Quantum energy of a crystal with the half-Heusler structure at T = 1/8

An infinite crystal has lattice vectors (0, 2, 2), (2, 0, 2) and (2, 2, 0), with A of mass 4 at (0, 0, 0), B of mass 1 at (1, 1, 1) and C of mass 8 at (2, 2, 2). Each pair along a unit vector n has energy ½κ(n·(u − u′))² in its displacements, with κ = 3 at distance √3 and κ = 2 at distance 2. With ħ and Boltzmann's constant 1, bound W, the excess of the quantum over the classical mean energy per mode.

Bounds are rounded outwards (lower ones down, upper ones up), and the gaps between them come from the printed numbers.

W is the mean of g = T(y coth y − 1), y = 4√x, over the eigenvalues x = ω² of D, the matrix of force constants with each row divided by the mass of its site. As a sum of 2Tx/(x + ν²) over Matsubara frequencies ν, g(x) has derivatives of alternating sign. Since (a − b)² ≤ 2a² + 2b² for each spring, x is at most twice the highest ω² of one atom with the rest clamped, so x ≤ 16.

Site A has four springs of 3 to mass 1 and six springs of 2 to mass 8, so its own block of D has eigenvalues 2, 2, 2 and it adds to tr D² 3×2² + 4×9/4 + 6×1/8 = 87/4.
Site B has four springs of 3 to mass 8 and four springs of 3 to mass 4, so its own block of D has eigenvalues 8, 8, 8 and it adds to tr D² 3×8² + 4×9/8 + 4×9/4 = 411/2.
Site C has four springs of 3 to mass 1 and six springs of 2 to mass 4, so its own block of D has eigenvalues 1, 1, 1 and it adds to tr D² 3×1² + 4×9/8 + 6×1/8 = 33/4.

For k = 0, 1, …, the moments mₖ = ⟨xᵏ⟩ begin 1, 11/3, 157/6, 2621/12, 90229/48, 1563487/96, 27145271/192, 471751813/384. The means of (16 − x)xᵏ begin 37/3, 65/2, 801/4, 77515/48, 1323841/96, 7628771/64.

A Gauss, Radau or Lobatto rule replaces the spectrum by a few weighted nodes with the same moments up to order K, fixing none, one or both ends of x's range as nodes. The others are the roots of a polynomial that is orthogonal under the weight which vanishes at those ends. The rule integrates a Hermite interpolant of g, whose remainder has one sign, so rules with a node at 0 give lower bounds and the others upper bounds.
K = 1: Lobatto gives (37/48) g(0) + (11/48) g(16), so W ≥ 0.429.
   Gauss gives g(11/3), so W ≤ 0.833.
K = 2: Radau gives (229/471) g(0) + (242/471) g(157/22), so W ≥ 0.622.
   Radau gives 0.9228 g(195/74) + (229/2967) g(16) ≈ 0.634 + 0.145, so W ≤ 0.779.
K = 3: Lobatto gives 0.4412 g(0) + 0.536126 g(801/130) + 0.0227065 g(16) ≈ 0 + 0.59838 + 0.04257, so W ≥ 0.640.
   Gauss, from the roots of 458x² − 4409x + 4182, gives 0.65303 g(1.0667) + 0.34697 g(8.5599) ≈ 0.256 + 0.464, so W ≤ 0.720.
K = 4: Radau, from the roots of 33456x² − 339050x + 426671, gives 0.1381 g(0) + 0.52842 g(1.4723) + 0.3335 g(8.662) ≈ 0 + 0.2546 + 0.4491, so W ≥ 0.703.
   Radau, from the roots of 37008x² − 351070x + 324237, gives 0.6465 g(1.037) + 0.3522 g(8.449) + 0.001281 g(16) ≈ 0.249 + 0.468 + 0.002, so W ≤ 0.719.
K = 5: Lobatto, from the roots of x² − 10.077x + 12.400, gives 0.1295 g(0) + 0.5352 g(1.435) + 0.3352 g(8.642) + 0.0001195 g(16) ≈ 0 + 0.2537 + 0.4508 + 0.0002, so W ≥ 0.7047.
   Gauss, from the roots of 1414072x³ − 16251800x² + 36529627x − 17543425, gives 0.42942 g(0.66633) + 0.240656 g(2.1445) + 0.329926 g(8.682) ≈ 0.12210 + 0.14613 + 0.44483, so W ≤ 0.7131.

Gaps are relative to the last row's midpoint, W ≈ 0.711, and some odd K are skipped.
K | W ≥ | W ≤ | gap/W
6 | 0.7076 | 0.7125 | 0.69%
7 | 0.7085 | 0.7118 | 0.46%
8 | 0.71094 | 0.71167 | 0.10%
10 | 0.71118 | 0.71137 | 0.027%
12 | 0.711248 | 0.711321 | 0.010%
These rules and 12 exact moments took 1 s. The Wigner–Kirkwood series begins 22/9 − 2512/135 + 670976/2835 − 46197248/14175 ≈ −3039, with growing terms. Over a range of T, K = 8 gives:
T | W ≥ | W ≤
1/2 | 0.445273 | 0.445274
1/4 | 0.602158 | 0.602188
1/8 | 0.71094 | 0.71167
1/16 | 0.7710 | 0.7734
1/32 | 0.8013 | 0.8047

The derivatives of √x alternate too, so the K = 12 rules put the zero-point energy per mode at 0.8338 ≤ ⟨ω⟩/2 ≤ 0.8353.